The saturation field of a Heisenberg magnet on an infinite decorated chain of three sites per cell

Site i has spin sᵢ and spin vector Sᵢ (ħ = 1). H is the sum of h over all shifts of the site numbers by multiples of 3. When −BΣᵢ Sᵢᶻ is added, the fully polarized state is a ground state exactly when B ≥ B*. Enclose B* for
  (a) h = S₁·S₂ + S₁·S₃ + S₂·S₆ + S₃·S₆, with all spins 1
  (b) h = 3S₁·S₂ + 2S₁·S₃ + 2S₂·S₆ + 2S₃·S₆, with spin 1 on sites 1 and 2; 2 on site 3
  (c) h = 2S₁·S₂ + 2S₁·S₃ + 2S₂·S₆ + 3S₃·S₆, with all spins 5/2
  (d) h = S₁·S₂ + 2S₁·S₃ + S₂·S₆ + 2S₃·S₆, with spin 3/2 on sites 1 and 3; 1/2 on site 2

Bounds are rounded outwards (lower ones down, upper ones up). Percentages come from the rounded numbers as printed.

(a) Put nᵢ = sᵢ − Sᵢᶻ ≥ 0 and let J be the couplings. Counted from the polarized state, the energy is Σ Jnᵢnⱼ + Σ (B − Σⱼ Jsⱼ)nᵢ plus the transverse exchange. With |A|² = A†A, that exchange is the cross part of W/2, where
  W = |S₁⁺ + S₂⁺|² + (1/7)|3S₁⁺ + S₃⁺|² + (1/7)|4S₁⁺ + S₃⁺|² + (1/7)|3S₂⁺ + S₆⁺|² + (1/7)|4S₂⁺ + S₆⁺|² + |S₃⁺ + S₆⁺|² + translates.
The rest of W is Σ κᵢSᵢ⁻Sᵢ⁺, and Sᵢ⁻Sᵢ⁺ = nᵢ(2sᵢ + 1 − nᵢ) ≤ 2sᵢnᵢ. Both W and Σ Jnᵢnⱼ are nonnegative and can be dropped. So no number of flips lowers the energy once B ≥ Σⱼ Jsⱼ + κᵢsᵢ at every site:
site | Σⱼ Jsⱼ | κᵢ | field
1 | 2 | 1 + 9/7 + 16/7 = 32/7 | 46/7
2 | 2 | 1 + 9/7 + 16/7 = 32/7 | 46/7
3 | 4 | 1/7 + 1/7 + 1/7 + 1/7 + 1 + 1 = 18/7 | 46/7
So B* ≤ 46/7.

One magnon, made by Σ uᵢSᵢ⁻, lowers the energy if B < Σ Jsᵢsⱼ(uᵢ − uⱼ)²/Σ sᵢuᵢ². With u = (−1, 1, 4), changing sign from cell to cell,
  B* ≥ [2² + 2·5² + 8²]/[2·1² + 4²] = 59/9 ≥ 6.5555.

Hence 6.5555 ≤ B* ≤ 6.5715, a gap of 0.24% of the lower bound.

(b) Now
  W = 3|S₁⁺ + S₂⁺|² + (1/2)|4S₁⁺ + S₃⁺|² + (1/2)|4S₂⁺ + S₆⁺|² + 2|S₃⁺ + S₆⁺|² + translates.
It is enough that B reach these fields:
site | Σⱼ Jsⱼ | κᵢ | field
1 | 7 | 3 + 8 = 11 | 18
2 | 7 | 3 + 8 = 11 | 18
3 | 12 | 1/2 + 1/2 + 2 + 2 = 5 | 22
So B* ≤ 22.

With u = (−1, 1, 3), changing sign from cell to cell,
  B* ≥ [3·2² + 8·4² + 8·6²]/[2·1² + 2·3²] = 107/5 = 21.4.

Hence 21.4 ≤ B* ≤ 22, a gap of 2.8% of the lower bound.

(c) Now
  W = 2|S₁⁺ + S₂⁺|² + (1/2)|4S₁⁺ + S₃⁺|² + (1/2)|4S₂⁺ + S₆⁺|² + 3|S₃⁺ + S₆⁺|² + translates.
It is enough that B reach these fields:
site | Σⱼ Jsⱼ | κᵢ | field
1 | 10 | 2 + 8 = 10 | 35
2 | 10 | 2 + 8 = 10 | 35
3 | 25 | 1/2 + 1/2 + 3 + 3 = 7 | 85/2
So B* ≤ 85/2.

With u = (−1, 1, 5), changing sign from cell to cell,
  B* ≥ [(25/2)·2² + 25·6² + (75/4)·10²]/[5·1² + (5/2)·5²] = 1130/27 ≥ 41.8518.

Hence 41.8518 ≤ B* ≤ 42.5, a gap of 1.5% of the lower bound.

(d) Now
  W = (1/2)|S₁⁺ + S₂⁺|² + (1/4)|S₁⁺ + 2S₂⁺|² + (1/2)|4S₁⁺ + S₃⁺|² + (1/4)|4S₂⁺ + S₆⁺|² + 2|S₃⁺ + S₆⁺|² + translates.
It is enough that B reach these fields:
site | Σⱼ Jsⱼ | κᵢ | field
1 | 7/2 | 1/2 + 1/4 + 8 = 35/4 | 133/8
2 | 3 | 1/2 + 1 + 4 = 11/2 | 23/4
3 | 19/2 | 1/2 + 1/4 + 2 + 2 = 19/4 | 133/8
So B* ≤ 133/8.

With u = (−2, 1, 8), changing sign from cell to cell,
  B* ≥ [(3/4)·3² + (9/2)·10² + (3/4)·9² + (9/2)·16²]/[(3/2)·2² + (1/2)·1² + (3/2)·8²] = 3339/205 ≥ 16.2878.

Hence 16.2878 ≤ B* ≤ 16.625, a gap of 2.1% of the lower bound.